A parabolic quantum dot with Rashba coupling and an exchange field

An electron in the continuum plane has H = ½π² + ½r² + 0.25(σ_xπ_y − σ_yπ_x) − 0.1σ_z, with π = p, Pauli matrices σ and ħ = m = e = 1. Enclose E, the second level with J = L_z + σ_z/2 = −5/2.

Bounds, including intermediate ones, are rounded outwards (lower ones down, upper ones up). Relative gaps and percentages come from the printed numbers.

With n₊ and n₋ circular quanta, L_z = n₊ − n₋ and the energy is 1 + n₊ + n₋ − 0.1σ_z. The coupling raises n₊ while turning ↑ to ↓, with the squared element 0.0625(n₊ + 1), and raises n₋ while turning ↓ to ↑, with 0.0625(n₋ + 1). The sector is a chain with energies aᵢ and bonds bᵢ from i to i + 1:
i | n₊, n₋, spin | aᵢ | bᵢ²
0 | 0, 2, ↓ | 3.1 | 0.1875
1 | 0, 3, ↑ | 3.9 | 0.0625
2 | 1, 3, ↓ | 5.1 | 0.25
3 | 1, 4, ↑ | 5.9 | 0.125
4 | 2, 4, ↓ | 7.1 | 0.3125
5 | 2, 5, ↑ | 7.9 | 0.1875
6 | 3, 5, ↓ | 9.1 | 0.375
7 | 3, 6, ↑ | 9.9 | 0.25

Cutting the chain gives upper bounds. For lower bounds, Cauchy–Schwarz trades each bond b of the tail for shifts −w and −b²/w of its two sites. If the tail then stays above ε, there are at most as many levels below ε as negative pivots dᵢ = aᵢ − ε − bᵢ²/dᵢ₊₁.

Keep 3 sites, with w alternating between 0.14 and 0.043 from b₂ on. Site 3 becomes 5.9 − 0.043 − 0.25/0.14 ≥ 4.0712, and site 4 becomes 7.1 − 0.14 − 0.125/0.043 ≥ 4.0530. Every two sites these rise by 1.6 and 0.55. At ε = 4.0334:
  d₂ = 1.0666 − 0.14 ≈ 0.9266
  d₁ = −0.1334 − 0.0625/0.9266 ≈ −0.200851
  d₀ = −0.9334 + 0.1875/0.200851 ≈ 0.00013
With one negative pivot, E ≥ 4.0334. The plain cut at ε = 4.0404 has
  d₂ = 1.0596
  d₁ = −0.1404 − 0.0625/1.0596 ≈ −0.19938452
  d₀ = −0.9404 + 0.1875/0.19938452 ≈ −0.0000060
With two negative pivots, E ≤ 4.0404.

Keep 6 sites, with w alternating between 0.038 and 0.065 from b₅ on. Site 6 becomes 9.1 − 0.065 − 0.1875/0.038 ≥ 4.100789473, and site 7 becomes 9.9 − 0.038 − 0.375/0.065 ≥ 4.092769230. Every two sites these rise by 0.36 and 1.0. At ε = 4.033589308:
  d₅ = 3.866410692 − 0.038 ≈ 3.8284107
  d₄ = 3.066410692 − 0.3125/3.8284107 ≈ 2.98478413
  d₃ = 1.866410692 − 0.125/2.98478413 ≈ 1.8245316165
  d₂ = 1.066410692 − 0.25/1.8245316165 ≈ 0.9293892243
  d₁ = −0.133589308 − 0.0625/0.9293892243 ≈ −0.20083777438
  d₀ = −0.933589308 + 0.1875/0.20083777438 ≈ 0.0000000060
With one negative pivot, E ≥ 4.033589308. The plain cut at ε = 4.033589357 has
  d₅ = 3.866410643
  d₄ = 3.066410643 − 0.3125/3.86641064 ≈ 2.985586326
  d₃ = 1.866410643 − 0.125/2.985586326 ≈ 1.82454281995
  d₂ = 1.066410643 − 0.25/1.82454281995 ≈ 0.92939001665
  d₁ = −0.133589357 − 0.0625/0.92939001665 ≈ −0.20083776604
  d₀ = −0.933589357 + 0.1875/0.20083776604 ≈ −0.0000000043
With two negative pivots, E ≤ 4.033589357.

In exact arithmetic, with gaps relative to the oscillator energy 1:
sites | first w | lower | upper | relative gap | seconds
2 | 0.068 | 4.032 | 4.090 | 0.058 | 0.04
3 | 0.14 | 4.0334 | 4.0404 | 0.0070 | 0.03
4 | 0.042 | 4.03358 | 4.03377 | 1.9e-4 | 0.04
5 | 0.082 | 4.0335892 | 4.0335940 | 4.8e-6 | 0.05
6 | 0.038 | 4.033589308 | 4.033589357 | 4.9e-8 | 0.04

The eigenstate's weights on sites 0 to 5 are about 0.1664, 0.7734, 0.0559, 0.0042, 5.9e-5 and 1.3e-6 (uncertified). They give ⟨σ_z⟩ ≈ 0.555. Second-order perturbation theory from site 1 gives 3.9 + 0.1875/0.8 − 0.0625/1.2 ≈ 4.0823, which is above the best upper bound by 4.9% of 1.

The lowest level at six values of J:
J | without the coupling | lower | upper
3/2 | 1.9 | 1.80141 | 1.80142
1/2 | 0.9 | 0.84877 | 0.84878
−1/2 | 1.1 | 1.02588 | 1.02589
−3/2 | 2.1 | 1.96227 | 1.96228
−5/2 | 3.1 | 2.90564 | 2.90565
−7/2 | 4.1 | 3.85411 | 3.85412
Of these, J = 1/2 is the lowest. Any other J has n₊ ≥ 2 or n₋ ≥ 4, so its quanta carry at least 2. Completing squares with a share 0.2 of that energy absorbs the coupling, and leaves at least 1 + 0.8·2 + min(−0.1 − 0.0625/0.2, 0.1 − 0.0625/0.2) ≥ 2.187, so J = 1/2 is the ground state.